An exotic atom with one τ⁻, two p̄ and one K⁻ around a charge 4

One τ⁻, two p̄ and one K⁻, with masses rounded to 11/3, 15/8 and 1, move in the continuum around a fixed point charge, with Coulomb forces alone: H = Σ (pᵢ²/(2mᵢ) − 4/rᵢ) + Σ 1/rᵢⱼ. The p̄ are spin-½ fermions. Bound the lowest energy E.

Final and intermediate bounds are rounded outwards (lower ones down, upper ones up). Gaps come from the printed bounds.

1. No repulsion. The 1s orbitals have exponents 44/3, 15/2 and 4 and energies −88/3, −15 and −8, so E ≥ −88/3 − 2·15 − 8 = −202/3 ≥ −67.34.

2. Pair projections. By Cauchy–Schwarz, 1/rᵢⱼ is at least 1/⟨rᵢⱼ⟩ times the projector on both being in 1s. For 1s exponents a and b, ⟨r⟩ = 3/(2a) + 3/(2b) − (3a² + 7ab + 3b²)/(2(a + b)³). With lengths in units of 1/4:
τ⁻p̄: ⟨r⟩ = 3/(22/3) + 3/(15/4) − (3·(11/3)² + 7·(11/3)·(15/8) + 3·(15/8)²)/(2·(133/24)³) ≤ 0.9183, and 4/0.9183 ≥ 4.355
τ⁻K⁻: ⟨r⟩ = 3/(22/3) + 3/2 − (3·(11/3)² + 7·(11/3) + 3·1²)/(2·(14/3)³) ≤ 1.570, and 4/1.570 ≥ 2.547
p̄p̄: ⟨r⟩ = 35/(16·(15/8)) ≤ 1.167, and 4/1.167 ≥ 3.427
p̄K⁻: ⟨r⟩ = 3/(15/4) + 3/2 − (3·(15/8)² + 7·(15/8) + 3·1²)/(2·(23/8)³) ≤ 1.739, and 4/1.739 ≥ 2.300
Leaving 1s costs at least 22 for τ⁻, 11.25 for p̄ and 6 for K⁻. The projectors commute, so it's enough to list the extra energy by how many of each species stay in 1s:
(1, 2, 1): 2·4.355 + 2.547 + 3.427 + 2·2.300 = 19.284
(1, 2, 0): 6 + 2·4.355 + 3.427 = 18.137
(1, 1, 1): 11.25 + 4.355 + 2.547 + 2.300 = 20.452
(1, 1, 0): 11.25 + 6 + 4.355 = 21.605
(0, 2, 1): 22 + 3.427 + 2·2.300 = 30.027
In all other cases the excitations alone cost more than the first row. The least is at (1, 2, 0), so E ≥ −202/3 + 18.137 ≥ −49.20.

3. A trial state. The orbital e^(−ar) has ⟨p²⟩ = a² and ⟨1/r⟩ = a, and repels e^(−br) by ab(a² + 3ab + b²)/(a + b)³. Use e^(−14r) for τ⁻, e^(−5.6r) for p̄ and e^(−r) for K⁻, with opposite spins for the two p̄.
τ⁻: 14²/(22/3) − 4·14 ≤ −29.27
p̄: 5.6²/(15/4) − 4·5.6 ≤ −14.03
K⁻: 1²/2 − 4 = −3.5
τ⁻p̄: ⟨1/r⟩ = 14·5.6·(14² + 3·14·5.6 + 5.6²)/19.6³ ≤ 4.817
τ⁻K⁻: ⟨1/r⟩ = 14·(14² + 3·14 + 1²)/15³ ≤ 0.992
p̄p̄: ⟨1/r⟩ = 5·5.6/8 = 3.5
p̄K⁻: ⟨1/r⟩ = 5.6·(5.6² + 3·5.6 + 1²)/6.6³ ≤ 0.958
E ≤ −29.27 − 2·14.03 − 3.5 + 2·4.817 + 0.992 + 3.5 + 2·0.958 ≤ −44.78.

Result: −49.20 ≤ E ≤ −44.78. The gap is 19.6% of the trial energy's rise above step 1, 22.56. The trial orbitals correspond to charges of about 3.82 for τ⁻, 2.99 for p̄ and 1.00 for K⁻. Step 2 is limited by the escape of one K⁻ from 1s, which saves 1.147 against (1, 2, 1).

Second case. One τ⁻, two p̄ and one K⁻, with masses rounded to 11/3, 15/8 and 1, move in the continuum around a fixed point charge, with Coulomb forces alone: H = Σ (pᵢ²/(2mᵢ) − 5/rᵢ) + Σ 1/rᵢⱼ.

1. No repulsion. The 1s orbitals have exponents 55/3, 75/8 and 5 and energies −275/6, −375/16 and −25/2, so E ≥ −275/6 − 2·(375/16) − 25/2 = −2525/24 ≥ −105.21.

2. Pair projections. With lengths in units of 1/5:
τ⁻p̄: ⟨r⟩ = 3/(22/3) + 3/(15/4) − (3·(11/3)² + 7·(11/3)·(15/8) + 3·(15/8)²)/(2·(133/24)³) ≤ 0.9183, and 5/0.9183 ≥ 5.444
τ⁻K⁻: ⟨r⟩ = 3/(22/3) + 3/2 − (3·(11/3)² + 7·(11/3) + 3·1²)/(2·(14/3)³) ≤ 1.570, and 5/1.570 ≥ 3.184
p̄p̄: ⟨r⟩ = 35/(16·(15/8)) ≤ 1.167, and 5/1.167 ≥ 4.284
p̄K⁻: ⟨r⟩ = 3/(15/4) + 3/2 − (3·(15/8)² + 7·(15/8) + 3·1²)/(2·(23/8)³) ≤ 1.739, and 5/1.739 ≥ 2.875
Leaving 1s costs at least 34.37 for τ⁻, 17.57 for p̄ and 9.37 for K⁻.
(1, 2, 1): 2·5.444 + 3.184 + 4.284 + 2·2.875 = 24.106
(1, 2, 0): 9.37 + 2·5.444 + 4.284 = 24.542
(1, 1, 1): 17.57 + 5.444 + 3.184 + 2.875 = 29.073
(0, 2, 1): 34.37 + 4.284 + 2·2.875 = 44.404
In all other cases the excitations alone cost more than the first row. The least is at (1, 2, 1), so E ≥ −2525/24 + 24.106 ≥ −81.11.

3. A trial state. Use e^(−18r) for τ⁻, e^(−7.4r) for p̄ and e^(−3r) for K⁻, with opposite spins for the two p̄.
τ⁻: 18²/(22/3) − 5·18 ≤ −45.81
p̄: 7.4²/(15/4) − 5·7.4 ≤ −22.39
K⁻: 3²/2 − 5·3 = −10.5
τ⁻p̄: ⟨1/r⟩ = 18·7.4·(18² + 3·18·7.4 + 7.4²)/25.4³ ≤ 6.327
τ⁻K⁻: ⟨1/r⟩ = 18·3·(18² + 3·18·3 + 3²)/21³ ≤ 2.887
p̄p̄: ⟨1/r⟩ = 5·7.4/8 = 4.625
p̄K⁻: ⟨1/r⟩ = 7.4·3·(7.4² + 3·7.4·3 + 3²)/10.4³ ≤ 2.573
E ≤ −45.81 − 2·22.39 − 10.5 + 2·6.327 + 2.887 + 4.625 + 2·2.573 ≤ −75.77.

Result: −81.11 ≤ E ≤ −75.77. The gap is 18.1% of the trial energy's rise above step 1, 29.44. The trial orbitals correspond to charges of about 4.91 for τ⁻, 3.95 for p̄ and 3.00 for K⁻.

Third case. One τ⁻, two p̄ and one K⁻, with masses rounded to 11/3, 15/8 and 1, move in the continuum around a fixed point charge, with Coulomb forces alone: H = Σ (pᵢ²/(2mᵢ) − 12/rᵢ) + Σ 1/rᵢⱼ.

1. No repulsion. The 1s orbitals have exponents 44, 45/2 and 12 and energies −264, −135 and −72, so E ≥ −264 − 2·135 − 72 = −606.

2. Pair projections. With lengths in units of 1/12:
τ⁻p̄: ⟨r⟩ = 3/(22/3) + 3/(15/4) − (3·(11/3)² + 7·(11/3)·(15/8) + 3·(15/8)²)/(2·(133/24)³) ≤ 0.9183, and 12/0.9183 ≥ 13.067
τ⁻K⁻: ⟨r⟩ = 3/(22/3) + 3/2 − (3·(11/3)² + 7·(11/3) + 3·1²)/(2·(14/3)³) ≤ 1.570, and 12/1.570 ≥ 7.643
p̄p̄: ⟨r⟩ = 35/(16·(15/8)) ≤ 1.167, and 12/1.167 ≥ 10.282
p̄K⁻: ⟨r⟩ = 3/(15/4) + 3/2 − (3·(15/8)² + 7·(15/8) + 3·1²)/(2·(23/8)³) ≤ 1.739, and 12/1.739 ≥ 6.900
Leaving 1s costs at least 198 for τ⁻, 101.25 for p̄ and 54 for K⁻.
(1, 2, 1): 2·13.067 + 7.643 + 10.282 + 2·6.900 = 57.859
(1, 2, 0): 54 + 2·13.067 + 10.282 = 90.416
(1, 1, 1): 101.25 + 13.067 + 7.643 + 6.900 = 128.86
(0, 2, 1): 198 + 10.282 + 2·6.900 = 222.082
In all other cases the excitations alone cost more than the first row. The least is at (1, 2, 1), so E ≥ −606 + 57.859 ≥ −548.15.

3. A trial state. Use e^(−43r) for τ⁻, e^(−21r) for p̄ and e^(−10r) for K⁻, with opposite spins for the two p̄.
τ⁻: 43²/(22/3) − 12·43 ≤ −263.86
p̄: 21²/(15/4) − 12·21 = −134.4
K⁻: 10²/2 − 12·10 = −70
τ⁻p̄: ⟨1/r⟩ = 43·21·(43² + 3·43·21 + 21²)/64³ ≤ 17.220
τ⁻K⁻: ⟨1/r⟩ = 43·10·(43² + 3·43·10 + 10²)/53³ ≤ 9.356
p̄p̄: ⟨1/r⟩ = 5·21/8 = 13.125
p̄K⁻: ⟨1/r⟩ = 21·10·(21² + 3·21·10 + 10²)/31³ ≤ 8.255
E ≤ −263.86 − 2·134.4 − 70 + 2·17.220 + 9.356 + 13.125 + 2·8.255 ≤ −529.22.

Result: −548.15 ≤ E ≤ −529.22. The gap is 24.7% of the trial energy's rise above step 1, 76.78. The trial orbitals correspond to charges of about 11.7 for τ⁻, 11.2 for p̄ and 10.0 for K⁻.